The saturation field of the Kondo lattice model on a chain with four-rings and three sites per cell

Spin-½ electrons move on an infinite one-dimensional lattice with sites A, B and C in each cell. Each site i also has a localized spin ½, labelled i′. Each cell's bonds, with the far end's cell offset in brackets, are of four types:
  α: A–C
  β: B–C
  γ: A–A(1)
  δ: C–C(1)
Coordination numbers are 3 for A, 1 for B, and 4 for C.

  H = −Σ_bonds t T_ij + Σ_sites J_K S_i·S_i′,

with T_ij = Σ_σ (c†_iσ c_jσ + h.c.) and S_i the spin at i. Here t = 1 and J_K = 3. There is n = 1 electron per site. A field adds −ω times the total Sᶻ. What is the least ω = ω_c at which the state with all spins up is a ground state?

Bounds are rounded outwards (lower ones down, upper ones up), and Lanczos's values of Δ up. Percentages come from the printed bounds.

A lower bound on ω_c. The polarized state cannot hop, and is an eigenstate of H with energy 0.75 per site. If one flipped spin changes H by Δ, a dilute gas of them wins for ω < −Δ. Apply −3 S⁻_A + S⁻_A′ + 4 S⁻_C − S⁻_C′, summed over the cells R with phase exp(ikR) at k = π. Lanczos's recursion from this state has the diagonal elements −41/18, ≈−0.77386, ≈−2.1782, ≈−0.86846, ≈−2.0676 and squared couplings 4493/324, ≈13.894, ≈10.417, ≈8.1524. Numbers marked ≈ are rounded from exact fractions, which the later steps use. Two vectors give Δ ≤ −5.3248, and further ones −6.8200, −7.3692 and −7.5443.
A larger basis has every configuration, up to translation, that H reaches in a few steps from a flip within one site. With 154 of them, the lowest Δ is about −5.163 at k = 0, −5.301 at π/6, −6.007 at π/3, −6.734 at π/2, −7.310 at 2π/3, −7.677 at 5π/6 and −7.803 at π. At k = π the proved bounds are:
steps | configurations | ω_c is at least
1 | 14 | 5.4677
2 | 28 | 6.8953
3 | 46 | 7.4067
4 | 64 | 7.6015
6 | 100 | 7.7423
9 | 154 | 7.8033
12 | 208 | 7.8235
The flip can also fall apart. A hole at k = π changes H by at most −3.9200, and a distant down electron at k = 0 by at most −3.9200, so ω_c ≥ 7.84, which is better.

An upper bound. Spread the terms of one cell of H − ωSᶻ over equivalent places in a cluster operator h, or in several (I, II, …). The whole is then a positive sum of symmetric copies of these, so if all spins up is lowest in each, it is an exact ground state. The table has the least ω for which this was proved, with each type of term's total shared equally and with the shares optimized. In equal sharing, each of several clusters counts once for every symmetric copy that it has per cell. Sites are named by position, so B1 is site B of cell 1.
row | sites | bonds | equal weights | optimized | excess over 7.84 | seconds
(a) | A0 C0; B0 C0; A0 A1; C0 C1 | 1α; 1β; 1γ; 1δ | 9.640 | 8.000 | 2.0% | 0.2
(b) | A0 B0 C0; A0 C0 A1; A0 C0 C1 | 1α 1β; 1α 1γ; 1α 1δ | 9.171 | 7.954 | 1.5% | 1
(c) | A0 B0 C0; B0 C0 C1; A0 A1 A2 | 1α 1β; 1β 1δ; 2γ | 10.924 | 7.982 | 1.8% | 0.4
(d) | A0 C0 A1 C1; A0 B0 C0 A1 | 2α 1γ 1δ; 1α 1β 1γ | 10.744 | 7.930 | 1.1% | 2
(e) | A0 B0 C0 C1; A0 A1 C1 A2 | 1α 1β 1δ; 1α 2γ | 9.417 | 7.941 | 1.3% | 1

Row (a), with sites numbered from 1 as listed, has bonds α 12 in I, β 12 in II, γ 12 in III and δ 12 in IV. At ω = 8.01, take
  h on I = −T_12 + 3 S_1·S_1′ − 4.003 Sᶻ_1 − 8.003 Sᶻ_1′ − 1.707 Sᶻ_2 − 0.003 Sᶻ_2′.
  h on II = −T_12 + 3 S_1·S_1′ − 8.01 Sᶻ_1 − 8.01 Sᶻ_1′ − 0.621 Sᶻ_2 − 0.002 Sᶻ_2′.
  h on III = −T_12 − 4.007(Sᶻ_1 + Sᶻ_2)/2 − 0.007(Sᶻ_1′ + Sᶻ_2′)/2.
  h on IV = −T_12 + 3(S_1·S_1′ + S_2·S_2′)/2 − 5.682(Sᶻ_1 + Sᶻ_2)/2 − 8.005(Sᶻ_1′ + Sᶻ_2′)/2.
All spins up has −6.108, −7.5715, −2.007 and −6.0935. With Sᶻ lower by ½, 1, 3/2, … the lowest levels exceed that by about 0.03, 0.003, 0.04, 0.006, 1.95, 3.68, 10.53, 13.72 on I; 0.003, 0.002, 0.005, 0.005, 3.50, 5.46, 11.67, 16.64 on II; 0.002, 0.004, 0.005, 0.007, 0.009, 0.01, 2.01, 4.01 on III; 0.05, 0.003, 1.87, 3.12, 6.11, 7.83, 10.89, 13.69 on IV. So ω_c ≤ 8.01. The table's 8.000 has a separate certificate, not shown, with less rounded coefficients.

Row (d) has bonds α 12 34, γ 13, δ 24 in I and α 13, β 23, γ 14 in II. At ω = 7.94, take
  h on I = −0.988(T_12 + T_34)/2 − 0.991 T_13 − T_24 + 3(S_1·S_1′ + S_3·S_3′)/2 + 3(S_2·S_2′ + S_4·S_4′)/2 − 7.872(Sᶻ_1 + Sᶻ_3)/2 − 7.933(Sᶻ_1′ + Sᶻ_3′)/2 − 7.29(Sᶻ_2 + Sᶻ_4)/2 − 7.935(Sᶻ_2′ + Sᶻ_4′)/2.
  h on II = −0.012 T_13 − T_23 − 0.009 T_14 + 3 S_2·S_2′ − 0.048 Sᶻ_1 − 0.02 Sᶻ_4 − 0.003 Sᶻ_1′ − 0.004 Sᶻ_4′ − 7.94 Sᶻ_2 − 7.94 Sᶻ_2′ − 0.65 Sᶻ_3 − 0.005 Sᶻ_3′.
All spins up has −14.015 and −7.555. The levels exceed that by about 0.02, 0.003, 0.97, 1.82, 3.59, 4.91, 7.03, 8.32, 11.06, 12.86, 15.54, 17.63, 20.61, 23.45, 27.27, 31.03 on I; 0.002, 0.003, 0.005, 0.007, 0.009, 0.01, 0.01, 0.02, 0.03, 0.04, 0.07, 0.10, 3.56, 5.49, 11.67, 16.61 on II. So ω_c ≤ 7.94. The table's 7.930 has a separate certificate.

Row (d) is best, and equal weights reach only 9.171. Result: 7.84 ≤ ω_c ≤ 7.93. So no larger complex can lie more than 0.09 per flip below the best of the trial states. The upper bound comes from the separate certificate for row (d).